Extended Bose–Hubbard model on the chain at fixed chemical potential: moment bootstrap

Each site of the infinite chain holds any number of bosons, n = b†b. A site has 2 neighbours.
H = −Σ_⟨ij⟩ (b_i†b_j + h.c.) + Σ_⟨ij⟩ n_i n_j + 2 Σ n_i(n_i − 1) − (13/2) Σ n_i.
Bound e, the lowest energy per site over all particle numbers.

Bounds and proved ranges are rounded outwards (lower ends down, upper ends up). Gaps come from the rounded bounds.

For a first lower bound, dropping (b_i − b_j)†(b_i − b_j) ≥ 0 and n_i n_j ≥ 0 from every bond leaves 2n(n − 1) − (17/2)n on each site. For n = 0, 1, 2, … this convex function starts 0, −17/2, −13, −27/2, −10, −5/2, so e ≥ −27/2.

Trial states give the upper bounds −7.422 from a mean-field product with ⟨n⟩ = 1.63 and |⟨b⟩| = 1.15; −7.681 from a product of clusters of 4 sites; −7.743, −7.804, −7.812 and −7.813 from matrix-product states of bond dimension 2, 4, 8 and 12.

The bootstrap works with the moments of a large periodic lattice's ground state, which stays a ground state when averaged over the space group, complex conjugation and the global phase. Let 1 be a neighbour of site 0, and average over the choices. Then
e = −(13/2)⟨n⟩ + 2⟨b†²b²⟩ − 2⟨b₀†b₁⟩ + ⟨n₀n₁⟩.
Minimizing this under constraints that the ground state obeys gives a lower bound. For any operators O, the matrix ⟨O†O′⟩ is positive (positivity), and ⟨[H, O]⟩ = 0 (stationarity). As no O can lower the energy, the matrix G(O, O′) = ½⟨O†[H, O′] + O′†[H, O]⟩ is positive too (stability). For example,
G(b, b) = (13/2)⟨n⟩ − 4⟨b†²b²⟩ + 2⟨b₀†b₁⟩ − 2⟨n₀n₁⟩
G(b†, b†) = −13/2 + (7/2)⟨n⟩ + 4⟨b†²b²⟩ − 2⟨b₀†b₁⟩ + 2⟨n₀n₁⟩
G(n, n) = 2⟨b₀†b₁⟩
G(b², b²) = 9⟨b†²b²⟩ − 8⟨b†³b³⟩ + 4⟨b₀†²b₀b₁⟩ − 4⟨b₀†²b₁†b₀²b₁⟩
G(b†b², b†b²) = (5/2)⟨b†²b²⟩ − (11/2)⟨b†³b³⟩ − 4⟨b†⁴b⁴⟩ + 4⟨b₀†²b₀b₁⟩ − 2⟨b₀†²b₁†b₀²b₁⟩ + 2⟨b₀†³b₀²b₁⟩ − 2⟨b₀†³b₁†b₀³b₁⟩
G(b†², b†²) = −18 + 20⟨n⟩ + 39⟨b†²b²⟩ + 8⟨b†³b³⟩ − 8⟨b₀†b₁⟩ + 16⟨n₀n₁⟩ − 4⟨b₀†²b₀b₁⟩ + 4⟨b₀†²b₁†b₀²b₁⟩
G(b, b†b²) = (5/2)⟨b†²b²⟩ − 4⟨b†³b³⟩ + 2⟨b₀†²b₀b₁⟩ − 2⟨b₀†²b₁†b₀²b₁⟩

The first rung is positivity for the operators 1, b₀², b₀³, and b, b† and n on site 0 and its 2 neighbours. Later rungs add stationarity and stability, which grow with the moments in use, and these groups of operators with their adjoints (not counting any that the first rung has):
hops (16 operators): b_i†b_j, n_j on bonds with an end within two steps
far (24 operators): b within seven steps
two-step (6 operators): b_i†b_k for two-step paths that contain site 0
cubics (70 operators): b_i, n_i b_i, n_i b_j, b_i†b_j² on the hops' bonds
pairs (25 operators): b_i², b_i b_j there
quartics (37 operators): b_i†²b_i², b_i†²b_i b_j, n_i n_j there
integers: ⟨O†(n₀ − m)(n₀ − m − 1)O′⟩ is positive, for m = 0…3 and O of degree 2 or less
Each dual certificate is checked in interval arithmetic. Its residual is controlled by a priori bounds ⟨b†ᵏbᵏ⟩ ≤ 3.2, 6.7, 12, 16, … for k = 1, 2, …, which follow from G(bᵏ, bᵏ) ≥ 0.

Each row keeps the earlier constraints. Where there was a choice, the first column shows the gap that each candidate would leave, and the best was taken. Gaps to −7.813 are relative to the size of the best trial state's hopping energy, which is 2.87.
gap if added | added | moments | largest matrix | e ≥ | gap | seconds (other candidates excluded)
– | first rung | 7 | 4 | −9.188 | 48% | 0.02
– | stationarity and stability | 13 | 4 | −9.188 | 48% | 0.03
hops 7.7%, far 48%, two-step 30%, cubics 23%, pairs 48%, quartics 44%, integers 42% | hops | 83 | 20 | −8.034 | 7.7% | 0.07
far 7.7%, two-step 6.8%, cubics 4.4%, pairs 4.9%, quartics 3.7%, integers 7.7% | quartics | 228 | 57 | −7.918 | 3.7% | 0.2
far 3.7%, two-step 3.5%, cubics 2.9%, pairs 3.7%, integers 3.6% | cubics | 842 | 57 | −7.895 | 2.9% | 1
far 2.8%, two-step 2.6%, pairs 2.9%, integers 2.7% | two-step | 907 | 63 | −7.889 | 2.6% | 1
far 2.6%, pairs 2.6%, integers 2.5% | integers | 965 | 63 | −7.886 | 2.5% | 2
far 2.5%, pairs 2.5% | far | 1130 | 63 | −7.885 | 2.5% | 4
– | pairs | 1222 | 63 | −7.884 | 2.5% | 4
The last rung has 93 stationarity equations. Its gap is 4.4% without stability, 4.1% without hops, 3.3% without cubics, 3.2% without quartics, 2.7% without two-step, 2.6% without stationarity, 2.6% without integers and still 2.5% without far or without pairs.

Some optimal moments of the first and last rungs follow. They are uncertified, and quantities at an optimum use their unrounded values. Extremizing a moment on the last rung, with the energy held below the best trial state's, proves a range for it. A dash marks a first-rung moment that isn't in e, or a range that wasn't calculated.
moment | first rung | last rung | proved range
⟨n⟩ | 1.75 | 1.66 | 1.55 to 1.78
⟨b†²b²⟩ | 1.31 | 1.64 | 1.36 to 1.94
⟨b₀†b₁⟩ | 1.75 | 1.45 | 1.31 to 1.55
⟨n₀n₁⟩ | 3.062 | 2.536 | –
⟨b†³b³⟩ | – | 0.767 | –
At the last optimum, G(b, b†b²)² ≤ G(b, b) G(b†b², b†b²) reads 0.324² ≤ 2.06 × 2.78. The density is strictly between 1 and 2, which excludes a Mott insulator of integer filling. In all, −7.884 ≤ e ≤ −7.813. Fitted to the last rung's moments, the operator A ≈ b₀ + 0.28n₀b₀ − 0.87 Σ_j b_j + 0.18n₀ Σ_j b_j − 0.063 Σ_j n_j b_j has ⟨A†A⟩ = 0.035 before rounding, against 1.7 for its first term alone, so its square is a nearly tight constraint.

With stationarity, stability, hops, quartics and cubics added, at other chemical potentials:
coefficient of Σ n | e ≥ | trial state's e | ⟨n⟩
−9/2 | −4.912 | −4.835 | 1.19 to 1.45
−11/2 | −6.318 | −6.238 | 1.36 to 1.62
−15/2 | −9.642 | −9.557 | 1.71 to 1.96
−17/2 | −11.558 | −11.473 | 1.88 to 2.12